The order of the low levels of two electrons on three charges 5/4 (equilateral triangle, R = 2.5 bohr)

Two electrons move in the continuum around fixed point charges: X(1), X(2) and X(3) form an equilateral triangle of side R, where R = 2.5. In atomic units Ĥ = h₁ + h₂ + 1/r₁₂, with h = −∇²/2 − (5/4)/r_X(1) − (5/4)/r_X(2) − (5/4)/r_X(3). Energies omit the Coulomb energy among the centres, 3·(25/16)/2.5 = 1.875. The point group is D3h, with X(1) at (1.44, 0, 0), X(2) at (−0.72, 1.25, 0) and X(3) at (−0.72, −1.25, 0). Levels are numbered 1¹A₁′, 2¹A₁′, … in each sector. How much of their order can be proved?

Bounds are rounded outwards (lower ones down, upper ones up). Gaps come from the printed numbers.

The states of h below −0.37 are counted by the eigenvalues above 1 of its Birman–Schwinger kernel. Expanding that in 1518 Sturmians, with a bound on the rest, shows that eigenvalue number 29 is at most 0.958, so there are only 28: 6×a₁′ + 6×e′ + 3×a₂″ + 3×e″ + a₂′. Gaussian orbitals |i⟩ approximate those, and a₂″ + 3×a₁′ + a₂′ + 2×e′ + e″ more allow for correlation. Bounds on their residuals prove h ≥ Σ eᵢ|i⟩⟨i| − 0.37(1 − P), where P projects on all 39. These are the main ones used below, with their radius about the centre of charge and their e:

orbital | √⟨r²⟩ | e
1a₁′ | 1.58 | −2.0149
1e′ | 1.91 | −1.5885
1a₂″ | 2.44 | −1.0663
2a₁′ | 3.37 | −0.8681
2e′ | 3.0 | −0.8357
3a₁′ | 3.2 | −0.7267
1e″ | 3.4 | −0.7047
3e′ | 4.3 | −0.6694

Without repulsion a configuration has its bare energy, the sum of its e. A state with an electron outside P is only known to lie above −2.0149 − 0.37 = −2.3849, a ceiling on every bound from these orbitals. Bazley's projection restores part of the repulsion: by Cauchy–Schwarz, 1/r₁₂ is at least the operator that is (Q r₁₂ Q)⁻¹ on a set Q of configurations and 0 elsewhere, so that replacement lowers every level. Here Q holds all 1521 products, and the true Ĥ in the same space gives upper bounds (51 s). Each gap is relative to the level's distance below the one-electron ion at −2.014.

level | leading configuration (uncertified) | its bare energy | lower | upper | gap
1¹A₁′ | (1a₁′)² 93% | −2.0149 − 2.0149 = −4.0298 | −3.492 | −3.478 | 0.96%
1³E′ | 1a₁′ 1e′ 98% | −2.0149 − 1.5885 = −3.6034 | −3.208 | −3.203 | 0.42%
1¹E′ | 1a₁′ 1e′ 78% | −2.0149 − 1.5885 = −3.6034 | −3.039 | −3.020 | 1.9%
1³A₂′ | (1e′)² 98% | −1.5885 − 1.5885 = −3.1770 | −2.797 | −2.792 | 0.64%
1³A₂″ | 1a₁′ 1a₂″ 96% | −2.0149 − 1.0663 = −3.0812 | −2.711 | −2.704 | 1.0%
2¹E′ | (1e′)² 60% | −1.5885 − 1.5885 = −3.1770 | −2.679 | −2.656 | 3.6%
1¹A₂″ | 1a₁′ 1a₂″ 90% | −2.0149 − 1.0663 = −3.0812 | −2.657 | −2.644 | 2.1%
2¹A₁′ | (1e′)² 73% | −1.5885 − 1.5885 = −3.1770 | −2.589 | −2.555 | 6.3%
1³A₁′ | 1a₁′ 2a₁′ 92% | −2.0149 − 0.8681 = −2.8830 | −2.583 | −2.578 | 0.89%
3¹A₁′ | 1a₁′ 2a₁′ 80% | −2.0149 − 0.8681 = −2.8830 | −2.548 | −2.538 | 1.9%
2³E′ | 1a₁′ 2e′ 90% | −2.0149 − 0.8357 = −2.8506 | −2.519 | −2.512 | 1.4%
3¹E′ | 1a₁′ 2e′ 63% | −2.0149 − 0.8357 = −2.8506 | −2.473 | −2.450 | 5.3%
1¹E″ | 1a₁′ 1e″ 81% | −2.0149 − 0.7047 = −2.7196 | −2.436 | −2.428 | 1.9%
3³E′ | 1a₁′ 3e′ 88% | −2.0149 − 0.6694 = −2.6843 | −2.432 | −2.427 | 1.2%
2³A₁′ | 1a₁′ 3a₁′ 86% | −2.0149 − 0.7267 = −2.7416 | −2.432 | −2.423 | 2.2%
1³E″ | 1a₁′ 1e″ 88% | −2.0149 − 0.7047 = −2.7196 | −2.430 | −2.422 | 2.0%
4¹E′ | 1a₁′ 3e′ 82% | −2.0149 − 0.6694 = −2.6843 | −2.421 | −2.413 | 2.0%
4¹A₁′ | 1a₁′ 3a₁′ 63% | −2.0149 − 0.7267 = −2.7416 | −2.412 | −2.396 | 4.2%

The same calculation puts every other level at −2.385 or above, so exactly 5·1 + 5·2 + 4·3 + 4·6 = 51 states lie lower, counting each level's spin and spatial degeneracy. The proved order is 1¹A₁′ < 1³E′ < 1¹E′ < 1³A₂′ < 1³A₂″ < {2¹E′, 1¹A₂″} < {2¹A₁′, 1³A₁′} < 3¹A₁′ < 2³E′ < 3¹E′ < {1¹E″, 3³E′, 2³A₁′, 1³E″} < 4¹E′ < 4¹A₁′, with overlapping enclosures in braces. Repulsion puts 1¹A₂″ below 2¹A₁′, although 1a₁′ 1a₂″ starts 0.0958 above (1e′)².

Separate Temple–Lehmann bounds with correlated Gaussians narrow 1¹A₁′ to [−3.48059852, −3.48059512], 1³E′ to [−3.20358900, −3.20358530], 1¹E′ to [−3.02326063, −3.02325242], 2¹A₁′ to [−2.56056, −2.56016] and 3¹A₁′ to [−2.54076, −2.54040]. That sharpens the order to 1¹A₁′ < 1³E′ < 1¹E′ < 1³A₂′ < 1³A₂″ < {2¹E′, 1¹A₂″} < 1³A₁′ < 2¹A₁′ < 3¹A₁′ < 2³E′ < 3¹E′ < {1¹E″, 3³E′, 2³A₁′, 1³E″} < 4¹E′ < 4¹A₁′.

Where one configuration makes up at least half of both a triplet and a singlet of the same symmetry, the best of these enclosures test Hund's rule. The means are those of the pure configuration in each spin:

configuration | levels | ⟨r₁₂⟩ | ⟨1/r₁₂⟩ | singlet − triplet | lower level
1a₁′ 1e′ | 1³E′, 1¹E′ | 2.71, 1.86 | 0.414, 0.731 | [0.18032467, 0.18033658] | triplet
1a₁′ 1a₂″ | 1³A₂″, 1¹A₂″ | 2.88, 2.53 | 0.401, 0.503 | [0.047, 0.067] | triplet
1a₁′ 2a₁′ | 1³A₁′, 3¹A₁′ | 3.50, 3.39 | 0.335, 0.415 | [0.03724, 0.04260] | triplet
1a₁′ 2e′ | 2³E′, 3¹E′ | 3.16, 3.09 | 0.371, 0.425 | [0.039, 0.069] | triplet
1a₁′ 3e′ | 3³E′, 4¹E′ | 4.26, 4.24 | 0.279, 0.309 | [0.006, 0.019] | triplet
1a₁′ 3a₁′ | 2³A₁′, 4¹A₁′ | 3.36, 3.32 | 0.349, 0.385 | [0.011, 0.036] | triplet
1a₁′ 1e″ | 1³E″, 1¹E″ | 3.53, 3.50 | 0.331, 0.354 | [−0.014, 0.002] | undecided